Spin-polarized electrons in the n = 1 Landau level at ν = 1/3 with Rytova–Keldysh repulsion: bounds in the thermodynamic limit

Spin-polarized electrons are restricted to the n = 1 Landau level of the infinite plane, at filling ν = 1/3. In units of the magnetic length ℓ and e²/ℓ, the potential's Fourier transform is 2πf(q)/q with f = 1/(1 + q), the level's form factor is F(q) exp(−q²/4) with F = 1 − (1/2) q², and a uniform background cancels the q = 0 term. Bound e, the least energy per particle of a translation-invariant state.

Bounds are rounded outwards (lower ones down, upper ones up). Gaps come from the printed numbers.

A full level has the exchange energy −X, with X = ½∫ f F² exp(−q²/2) dq ≈ 0.28466 (rounded up), and uniform Hartree–Fock has e₀ = −νX ≈ −0.0949. Fourier components b_G of the local filling add Σ b_G² U(G)/(2ν), where U is the direct minus the exchange potential. These periodic states (the crystals are triangular), averaged over translations, bound e from above. Each shows its first shells with |b_G| > 0.002, with U at the unrounded G, and r collects the other shells and the rounding.
Stripes of wave number 1.25, G ≈ 1.25, 2.50, 5.00: e₀ + (3/2)·[2·0.276²·(−0.431) + 2·0.138²·(−0.354) + 2·0.069²·(−0.205) + r] ≤ −0.218, with r ≈ −0.001.
Electron crystal, G ≈ 1.56, 2.69, 3.11: e₀ + (3/2)·[6·0.182²·(−0.413) + 6·0.055²·(−0.346) + 6·0.029²·(−0.322) + r] ≤ −0.2300, with r ≈ −0.0001.
Two-electron bubbles, G ≈ 1.10, 1.90, 2.20: e₀ + (3/2)·[6·0.172²·(−0.417) + 6·0.013²·(−0.383) + 6·0.021²·(−0.367) + r] ≤ −0.227, with r ≈ −0.013.
Three-electron bubbles, G ≈ 0.90, 1.56, 1.80: e₀ + (3/2)·[6·0.170²·(−0.339) + 6·0.006²·(−0.413) + 6·0.027²·(−0.392) + r] ≤ −0.206, with r ≈ −0.014.

The pair projector on relative angular momentum m has the Fourier transform 4π L_m(q²) exp(−q²/2), with Laguerre's L_m. A positive-definite interaction costs at least its Hartree energy less its self-energy, which for that projector is ν − (−1)^m per particle. Pairs with even m don't occur, so their energies can be changed freely, and the others can be lowered. So add any pair energies w_m with w_m ≤ 0 for odd m and P(q) = f F² + 2q Σ w_m L_m(q²) ≥ 0 for q ≥ 0. Then e ≥ −X − (2/3) Σ_even w_m + (4/3) Σ_odd w_m.
With w₀, …, w₄ = −0.028, 0, −0.027, −0.006, 0, Σ w_m L_m(x) = −0.061 + 0.072 x − 0.045 x²/2! + 0.006 x³/3!, at x = q². An exact root count shows P ≥ 0, with local minima of 0.0015 at q ≈ 1.47 and 0.012 at q ≈ 2.89. So e ≥ −0.28466 + (−2/3)·(−0.055) + (4/3)·(−0.006) ≥ −0.2560.

The table gives the best such bound, with w_m to six places, as more m are used, so its rows are separate certificates that can beat the more coarsely rounded working above. It also describes the dual optimum (uncertified): the rings where P = 0, which carry all its structure factor, and its pairs per particle in each channel, which would be 2/3 without correlations.
m ≤ | e ≥ | gap | first rings, q | pairs, m = 1, 3, … | time
0 | −0.2847 | 40% | – | – | 40 ms
2 | −0.2847 | 40% | – | – | 0.1 s
4 | −0.2556 | 19% | 1.47, 2.94 | 0.17, 0 | 0.4 s
6 | −0.2547 | 18% | 1.53, 2.87, 3.66 | 0.07, 0, 2.34 | 0.3 s
8 | −0.2547 | 18% | 1.53, 2.87, 3.66 | 0.07, 0, 2.33, 1.71 | 0.3 s
12 | −0.2546 | 18% | 1.53, 2.77, 3.37 | 0.06, 0, 2.49, 0.80 | 0.3 s
20 | −0.2545 | 18% | 1.52, 2.48, 2.99 | 0.07, 0, 2.47, 0.72 | 0.5 s
32 | −0.2545 | 18% | 1.52, 2.44, 2.85 | 0.07, 0, 2.46, 0.74 | 0.9 s
So −0.2545 ≤ e ≤ −0.2300, with the lower bound from the row m ≤ 20, whose own certificate isn't printed. Gaps are shares of e₀ − (−0.2300) = 0.1351, and include the trial state's error.

Other fillings, with m ≤ 20:
ν | e ≥ | e ≤ | best state tried
1/6 | −0.2258 | −0.2145 | electron crystal
1/4 | −0.2464 | −0.2266 | electron crystal
2/5 | −0.2590 | −0.2352 | two-electron bubbles
1/2 | −0.2651 | −0.2421 | two-electron bubbles